N-representability conditions beyond T1 and T2: 6 electrons in 6 orbitals of BS⁺ at 2.15 Å

BS⁺, with its nuclei 2.15 Å apart along z. We keep 6 electrons in 6 atom-centred combinations of RHF/cc-pVDZ orbitals, and freeze the other 14. They are 1 = s(B), 2 = p(S→B), 3 = px(S), 4 = py(S), 5 = px(B), 6 = py(B).

H = Σ h_pq E_pq + ½ Σ (pq|rs)(E_pq E_rs − δ_qr E_ps), where E_pq = a_p†a_q + b_p†b_q, and a and b annihilate up and down electrons. Our bounds are for this finite model, defined by these rounded integrals, with h_pq = h_qp, (pq|rs) = (qp|rs) = (rs|pq) and all others zero. All energies are in millihartree.
h11 = −2365, h22 = −2457, h33 = −2401, h44 = −2401, h55 = −2042, h66 = −2042, h12 = −131, h35 = −49, h46 = −49
(11|11) = 517, (11|22) = 263, (11|33) = 242, (11|44) = 242, (11|55) = 481, (11|66) = 481, (22|22) = 510, (22|33) = 443, (22|44) = 443, (22|55) = 236, (22|66) = 236, (33|33) = 486, (33|44) = 432, (33|55) = 225, (33|66) = 221, (44|44) = 486, (44|55) = 221, (44|66) = 225, (55|55) = 489, (55|66) = 438, (66|66) = 489
(12|12) = 6, (13|13) = 1, (14|14) = 1, (15|15) = 101, (16|16) = 101, (23|23) = 29, (24|24) = 29, (25|25) = 1, (26|26) = 1, (34|34) = 27, (35|35) = 2, (46|46) = 2, (56|56) = 25
(11|12) = 17, (11|35) = −2, (11|46) = −2, (22|12) = −13, (22|35) = 1, (22|46) = 1, (33|12) = −12, (44|12) = −12, (55|12) = 14, (55|35) = −4, (55|46) = −3, (66|12) = 14, (66|35) = −3, (66|46) = −4
(12|35) = 2, (12|46) = 2, (13|15) = −1, (13|23) = −1, (13|25) = 1, (14|16) = −1, (14|24) = −1, (14|26) = 1, (15|23) = 8, (15|25) = 4, (16|24) = 8, (16|26) = 4, (23|25) = 2, (24|26) = 2, (34|56) = 2, (35|46) = 1

We want a narrow window on the energy E of the lowest singlet. What should we reach for if even the three-index conditions T1 and T2 aren't enough? The variational 2-RDM (two-electron reduced density matrix) lower bound, or bootstrap, is a semidefinite program. Its unknowns are the one- and two-body moments (expectation values), and it minimizes ⟨H⟩ under conditions that the true state meets. The moments that it finds, the minimizer, need not be those of any state. They can be taken real, and averaged over spin rotations and the changes of orbitals' signs that leave H unchanged. We start with the sum rules ⟨N⟩ = 6, ⟨E_pq N⟩ = 6⟨E_pq⟩ and ⟨S²⟩ = 0, and with ⟨O†O⟩ ≥ 0 for every O that removes two electrons (the P condition), adds two (Q) or moves one (G). Once we have added the three-index conditions, we set a target for the gap. At each step we try several further conditions, and keep the cheapest that meets the target, or else the cheapest that gains at least two thirds as much as the best.

For orbital 1, say, α1 = a1†a1, β1 = b1†b1, α1′ = 1 − α1, n1 = E11, m1 = 2 − n1, q1 = n1 − 1, S1 is its spin, and s1 projects on single occupation. A configuration lists the number of electrons in each orbital. The upper bound comes from a trial state, here the lowest singlet eigenvector, at −9512.494. Its main configurations, with their weights rounded down, are 202200 20.9%, 111210 15.4%, 112101 15.4%, 201210 12.2%, 202101 12.2%, 111111 6.7%. Numbers are computed in floating point unless they are called proved. Proved bounds are rounded outwards. Unproved energies and gains can be off by 1 in their last digit, as we round them so that they add up. Working uses the printed numbers, an expectation value given without working uses the unrounded moments, and a 0 may be a small number rounded.

P, Q and G give −9530.694, which leaves a gap of 18.200. We show a few of the moments, rounded, in units of 10⁻³. We mostly pick ones that differ a lot from the trial state's, or that a test below depends on.
moment | meaning | trial state | minimizer
s1 | s(B) singly occupied | 454 | 415
q1q5 | excess electrons in s(B) times excess electrons in px(B) | −329 | −374
q1q6 | excess electrons in s(B) times excess electrons in py(B) | −329 | −374
S5·S6 | spin correlation of px(B) and py(B) | 13 | 23
E51² | a pair from s(B) to px(B) | −105 | −179
E61² | a pair from s(B) to py(B) | −105 | −179
E21m1 | an electron from s(B) to p(S→B), times holes in s(B) | 201 | 148
Against the trial state, the minimizer changes the terms of H that move no electrons by −18.07. Among the others, it saves most on moving a pair from s(B) to px(B) (−7.46), then a pair from s(B) to py(B) (−7.46).

Erdahl's T1 condition is ⟨O†O + OO†⟩ ≥ 0 for any sum O of products of three annihilators. The three-body terms cancel. T2 is like T1, but for products of a creator followed by two annihilators. The negative eigenvalues of the whole T1 matrix, over spin orbitals, add up to −648 in those units, with most weight on products of the orbitals 156 (9%), 256 (7%), 234 (6%) and 134 (5%). Those of T2 add up to −2983, led by 1†34 (2%), 3†16 (2%), 4†15 (2%) and 1†12 (2%).

To find the numbered tests, we scan thousands of simple inequalities at the minimizer, and pick a few that it breaks, favouring short ones with a large estimated gain.

(1) This tests the amplitude for moving an electron from s(B) to p(S→B) with the T2 operators u = b1†a1a2, v = b2†a1a2 and w = b5†a1a5, writing (u,v) for ⟨u†v + vu†⟩.
(u,u) = ⟨α1β1′α2 + α1′β1α2′⟩ = ⟨½ s1 + ⅔ S1·S2⟩ = ½(415) + ⅔(−315) = −2.5, which is already impossible
(v,v) = ⟨α1α2β2′ + α1′α2′β2⟩ = ⟨½ s2 + ⅔ S1·S2⟩ = ½(431) + ⅔(−315) = 5.5
(w,w) = ⟨α1α5β5′ + α1′α5′β5⟩ = ⟨½ s5 + ⅔ S1·S5⟩ = ½(382) + ⅔(39) = 217
(u,v) = ⟨b2†b1 − b2†b1α1 − b2†b1α2⟩ = ⟨−½ E21n2 + ½ E21m1⟩ = −½(163) + ½(148) = −7.5
(u,w) = ⟨−a2†b5†b1a5⟩ = ⟨−⅙ E21 − ⅙ E21q5 − ⅓ E51E25⟩ = −⅙(757) − ⅙(−441) − ⅓(−134) = −8
(v,w) = ⟨−a2†b5†b2a5⟩ = ⟨⅔ S2·S5⟩ = ⅔(−42) = −28
For O = 7u + 5v + w, (O,O) = 49(−2.5) + 25(5.5) + 217 + 70(−7.5) + 14(−8) + 10(−28) = −685, which is impossible. The trial state gives 747.

T2′ extends T2 by letting each of its two squares add its own single annihilators, on any of the same orbitals, to O.
Adding all of T1, which costs 2695, leaves 9.427. Adding all of T2′ as well, which costs 30201, leaves 4.450.

Step 1. Together they give −9516.944, which leaves a gap of 4.450. We set a target of 0.3. The unit is now 10⁻⁴.
moment | meaning | trial state | minimizer
S1·S3 | spin correlation of s(B) and px(S) | −441 | −493
S2·S5 | spin correlation of p(S→B) and px(B) | −441 | −504
S2·S6 | spin correlation of p(S→B) and py(B) | −441 | −504
E51² | a pair from s(B) to px(B) | −1050 | −1145
E61² | a pair from s(B) to py(B) | −1050 | −1145
Against the trial state, the minimizer changes the terms of H that move no electrons by −9.63. Among the others, it saves most on moving a pair from s(B) to px(B) (−0.96), then a pair from s(B) to py(B) (−0.96), then a pair from p(S→B) to px(S) (−0.34).

We can ask that a few orbitals have a positive reduced density matrix, with only the electron numbers and spins that the other orbitals can complete. Its higher moments are new unknowns, shared with any other condition on those orbitals. Three-positivity is ⟨O†O⟩ ≥ 0 for every O with terms of degree one and three, with the three-body moments as new unknowns.
A condition's cost is its number of Lagrange multipliers: one for an equation or inequality, and r(r + 1)/2 for each spin block with r rows, which makes 2034 for P, Q and G. Its least eigenvalue is that of its matrix at the current minimizer, in the moments' units, with a row for each distinct product of operators. Its gain is the rise in the bound when we add it and solve again. A density matrix has a row for each allowed state. Higher moments are chosen to make the least eigenvalue as large as possible, even where kept conditions share them.
To search for good orbitals for a type and size of condition, we find its least eigenvalue on up to 20 sets, and try those where it is lowest.
condition | cost | least eigenvalue | gain
density matrix of {1,3,5} | 105 | −0.49 | 0.098
density matrix of {1,2,3,4} | 860 | −0.56 | 1.056
density matrix of {1,2,3,6} | 860 | −0.43 | 0.276
density matrix of {1,2,5,6} | 860 | −0.64 | 1.867
density matrices of all triples | 2100 | −0.50 | 0.184
three-positivity on {1,2,3,4} | 5732 | −12 | 0.149
three-positivity on {1,2,3,4,5} | 21330 | −17 | 1.578
three-positivity on {1,2,3,4,6} | 21330 | −17 | 1.578
We keep the density matrix of {1,2,5,6}, and the gap falls to 2.583.

Step 2.
moment | meaning | trial state | minimizer
q3q4 | excess electrons in px(S) times excess electrons in py(S) | 2544 | 2394
q3q6 | excess electrons in px(S) times excess electrons in py(B) | −2537 | −2383
q4q5 | excess electrons in py(S) times excess electrons in px(B) | −2537 | −2383
E51² | a pair from s(B) to px(B) | −1050 | −1087
E61² | a pair from s(B) to py(B) | −1050 | −1087

The Brillouin conditions are ⟨[H, E_pq]⟩ = 0, which holds in any eigenstate.
condition | cost | least eigenvalue | gain
Brillouin conditions | 15 | – | 0.004
density matrix of {2,3,5} | 105 | −0.38 | 0.070
density matrix of {1,2,3,5} | 860 | −0.36 | 0.450
density matrix of {1,2,4,6} | 860 | −0.36 | 0.450
density matrix of {1,3,5,6} | 860 | −0.27 | 0.935
three-positivity on {1,2,3,5} | 5732 | −8.8 | 0.294
three-positivity on {1,2,3,4,5} | 21330 | −14 | 0.838
three-positivity on {1,2,3,4,6} | 21330 | −14 | 0.838
We keep the density matrix of {1,3,5,6}, and the gap falls to 1.648.

Step 3.
moment | meaning | trial state | minimizer
q4q5 | excess electrons in py(S) times excess electrons in px(B) | −2537 | −2405
S1·S4 | spin correlation of s(B) and py(S) | −441 | −475
S2·S6 | spin correlation of p(S→B) and py(B) | −441 | −476
E32² | a pair from p(S→B) to px(S) | −976 | −1043
E61² | a pair from s(B) to py(B) | −1050 | −1077

condition | cost | least eigenvalue | gain
density matrix of {1,4,6} | 105 | −0.36 | 0.144
density matrix of {1,2,3,5} | 860 | −0.64 | 0.363
density matrix of {1,2,4,6} | 860 | −0.34 | 0.427
density matrix of {1,4,5,6} | 860 | −0.26 | 1.024
three-positivity on {1,2,4,6} | 5732 | −8.9 | 0.288
three-positivity on {1,2,3,4,5} | 21330 | −13 | 0.291
three-positivity on {1,2,3,4,6} | 21330 | −13 | 1.010
three-positivity on {1,2,4,5,6} | 21330 | −14 | 1.131
The last addition has raised the gain of three-positivity on {1,2,3,4,6} from 0.838 to 1.010. We keep the density matrix of {1,4,5,6}, and the gap falls to 0.624.

Step 4.
moment | meaning | trial state | minimizer
S1·S3 | spin correlation of s(B) and px(S) | −441 | −456
S1·S4 | spin correlation of s(B) and py(S) | −441 | −456
S2·S5 | spin correlation of p(S→B) and px(B) | −441 | −456
E21E53 | electrons from s(B) to p(S→B) and from px(S) to px(B) | 7944 | 7755
E21E64 | electrons from s(B) to p(S→B) and from py(S) to py(B) | 7944 | 7755
Against the trial state, the minimizer changes the terms of H that move no electrons by −0.86. Among the others, it saves most on moving two electrons from s(B) and px(S) to p(S→B) and px(B) (−0.11), then two electrons from s(B) and py(S) to p(S→B) and py(B) (−0.11), then a pair from p(S→B) to px(S) (−0.09).

condition | cost | least eigenvalue | gain
density matrix of {2,4,6} | 105 | −0.03 | 0.022
density matrix of {1,2,3,5} | 860 | −0.48 | 0.248
density matrix of {1,2,4,6} | 860 | −0.48 | 0.248
density matrix of {3,4,5,6} | 860 | −0.36 | 0.171
three-positivity on {1,2,3,5} | 5732 | −7.1 | 0.141
three-positivity on {1,2,3,4,5} | 21330 | −12 | 0.274
three-positivity on {1,2,3,4,6} | 21330 | −12 | 0.274
three-positivity on {1,2,4,5,6} | 21330 | −12 | 0.256
We keep the density matrix of {1,2,3,5}, and the gap falls to 0.376.

We stop here, at our limit of four steps.

These four additions cost 3440, and fall short of the target. Leaving out each addition in turn would lose 2.389, 0.845, 0.909 and 0.248. With our additions but without T2′, the gap would be 0.479.

For the conditions that we kept, the Lagrange multipliers write H as a constant plus terms with nonnegative expectation values (a sum-of-squares certificate, too long to print). Rounding them and the trial state, checking in exact arithmetic and rounding the result outwards proves −9512.871 ≤ E ≤ −9512.494.
Evaluating the certificate in the trial state shows where the remaining gap is, rounded so as to add up: 0.015 in P, 0.028 in Q, 0.069 in G, 0.221 in all of T2′, 0.007 in the density matrix of {1,2,5,6}, 0.010 in the density matrix of {1,3,5,6}, 0.011 in the density matrix of {1,4,5,6} and 0.015 in the density matrix of {1,2,3,5}. The other condition has under 0.001.